The electric field gradient at O14 in the resorufin anion from energy bounds alone

The resorufin anion, C₁₂H₆NO₃⁻, has the SMILES O=c1ccc2nc3ccc([O-])cc3oc-2c1, whose order numbers its heavy atoms. It is held planar, with these (y, z) in Å and their images under y → −y: O1 (−4.74, −1.34), C2 (−3.65, −0.73), C3 (−3.59, 0.74), C4 (−2.41, 1.42), C5 (−1.15, 0.74), N6 (0, 1.43), C12 (2.36, −1.41), C13 (1.19, −0.70), O14 (0, −1.39). Hydrogens lie on the outer bisectors, with C–H = 1.09 Å. Ĥ is the Coulomb Hamiltonian of 18 π electrons (92 more are frozen) in 11 orbitals: π₁² π₂² π₃² π₄² π₅² π₆² π₇² π₈² π₉² of Hartree–Fock (RHF) in 6-31G, and the lowest 2 of the 7 virtual π combinations closest to the STO-3G space. Its rounded integrals define a finite-basis problem, not the continuum one. Energies are in mEh, with totals counted from E(RHF) = −736.647 Eh. The Fock levels are π₁ −543 (52% on O14), π₂ −429 (23% on O14), π₃ −427 (14% each on C10 and C2), π₄ −395 (18% each on O1 and O11), π₅ −335 (18% each on O1 and O11), π₆ −262, π₇ −247 (19% each on C3 and C9), π₈ −208 (25% each on C12 and C16), π₉ −124 (19% each on C5 and C7), π₁₀ 190 (27% on N6) and π₁₁ 327 (19% each on C13 and C15). Percentages are uncertified weights of orbitals on atoms and, below, of vectors in excitations i → a of the RHF determinant (only the largest are listed).

ψ is the lowest of 620 ¹A₁ states (in C₂v), and A is the electric field gradient at O14, Σq(3x² − r²)/r⁵ over all other charges q, about that nucleus (in a.u.). Operators are projected on these states. Enclose ⟨A⟩ in ψ from the concavity of the lowest energy of Ĥ + λA, using a sharp floor under the second level and these trial states, found anew at each λ in fixed orbitals: Ritz vectors in the Hartree–Fock determinant's Krylov spaces. Bounds are rounded outwards. Widths are taken from the printed bounds; other table entries, intermediate steps and diagnostics use unrounded values.

As exceptions, the worked example's bounds on ⟨A⟩, its δ, each λ* and ratios quoted in the text come from the printed numbers. The Ritz bound U is rounded up, and Temple's L down.

Shell by shell, RHF gives 4.733 (nuclei and frozen electrons) − 2×1.714 (π₁) − 2×0.780 (π₂) + 2×0.005 (π₃) − 2×0.008 (π₄) + 2×0.006 (π₅) + 2×0.007 (π₆) − 2×0.016 (π₇) − 2×0.556 (π₈) + 2×0.005 (π₉) ≈ −1.37. A's spectrum lies between A₋ = −1.83 and A₊ = 4.86. With ψ as a trial state, the lowest ¹A₁ level of Ĥ + λ(A + 1.4) obeys E₀(λ) ≤ E₀(0) + λ(⟨A⟩ + 1.4). So ⟨A⟩ is enclosed by a Ritz bound U ≥ E₀(0) and Temple's L = E − σ²/(β − E) ≤ E₀(±λ), where E and σ are a trial state's mean energy and spread. β is the second level (at λ = 0, 82% π₈ → π₁₀) rounded down, and is proved by an untimed Cholesky factorization after lifting the lowest state. λ is in mEh per a.u.

Krylov 4 (4 functions) has U = −27.31. At λ = 20, L = −27.743 − 18.631²/(206 + 27.743) ≈ −29.23, so ⟨A⟩ ≥ −1.4 + (−29.23 + 27.31)/20 ≈ −1.50. At λ = −20, L = −29.193 − 16.490²/(193 + 29.193) ≈ −30.42, so ⟨A⟩ ≤ −1.4 + (−27.31 + 30.42)/20 ≈ −1.24.
λ | E | σ | β | L | ⟨A⟩
−100 | −85.45 | 62.7 | 125 | −104.14 | ≤ −0.63
−50 | −38.48 | 28.6 | 172 | −42.36 | ≤ −1.09
−20 | −29.19 | 16.5 | 193 | −30.42 | ≤ −1.24
−10 | −27.92 | 15.5 | 198 | −28.98 | ≤ −1.23
−5 | −27.54 | 15.5 | 200 | −28.60 | ≤ −1.14
0 | −27.31 | 15.8 | 202 | −28.41 | –
5 | −27.23 | 16.4 | 203 | −28.40 | ≥ −1.62
10 | −27.28 | 17.1 | 204 | −28.54 | ≥ −1.53
20 | −27.74 | 18.6 | 206 | −29.23 | ≥ −1.50
50 | −31.39 | 23.3 | 207 | −33.68 | ≥ −1.53
100 | −42.14 | 30.4 | 197 | −46.02 | ≥ −1.59

Summed over excited states, the uncertified curvature −E₀″(0) is χ = 2×0.463²/230 (82% π₈ → π₁₀) + 2×0.421²/427 (48% π₂ → π₁₀) + 2×0.682²/515 (42% π₁ → π₁₀) + 2×0.437²/539 (27% π₁ → π₁₀) + … ≈ 0.00610. If the uncertainty δ = U − L(0) = 1.10 and χ stayed constant, ±λ would give a width of 2δ/λ + χλ, which is least, 0.23, at λ* = √(2.20/0.00610) ≈ 19. Of the actual 0.26, rounding aside, about 49% comes from curvature, 36% from the errors of L and the rest from the error of U. Upper bounds E cannot replace L: doing so at λ = ±1 would claim [−1.3726, −1.3668], and miss the true −1.3756.

For each trial space, trying round λ in a range set by λ*, the excitation gap and A's spread, and with the width in units of 0.00611, the distance from RHF's −1.36946 to the uncertified true −1.37557:
trial | dimension | ms each | δ | λ* | best λ tried | lower | upper | width
RHF | 1 | <0.1 | 120 | 200 | ±100 | A₋ | 1.6 | 560
Krylov 2 | 2 | 0.9 | 12 | 63 | ±50 | −1.9 | −0.7 | 200
Krylov 4 | 4 | 2 | 1.1 | 19 | ±20 | −1.50 | −1.24 | 43
Krylov 6 | 6 | 2 | 0.16 | 7.2 | 10, −5 | −1.424 | −1.328 | 16
Krylov 8 | 8 | 3 | 0.018 | 2.4 | ±2 | −1.391 | −1.360 | 5.1
Krylov 12 | 12 | 4 | 0.00013 | 0.21 | ±0.2 | −1.3769 | −1.3743 | 0.43

From Krylov 4 to Krylov 12, δ shrinks 8500-fold and the width 100-fold. The RHF value, −1.36946, is first excluded by Krylov 12, and that proves that correlation in this space lowers ⟨A⟩ by 0.0048 to 0.0075 a.u. ⟨A⟩ is negative, as Krylov 2 is the first to prove. Of the uncertified shift, −0.00611, changes of occupation (chiefly π₇ −0.013, π₈ −0.011, π₉ −0.027, π₁₀ +0.050 and π₁₁ +0.024) supply 0.00238. The other −0.00849 is off-diagonal, A_pq times the density matrix, with its largest terms from π₈–π₁₀ (2×0.344×(−0.0226) ≈ −0.016), π₁–π₁₀ (2×0.608×0.00589 ≈ 0.0072) and π₇–π₁₀ (2×0.0631×0.0351 ≈ 0.0044).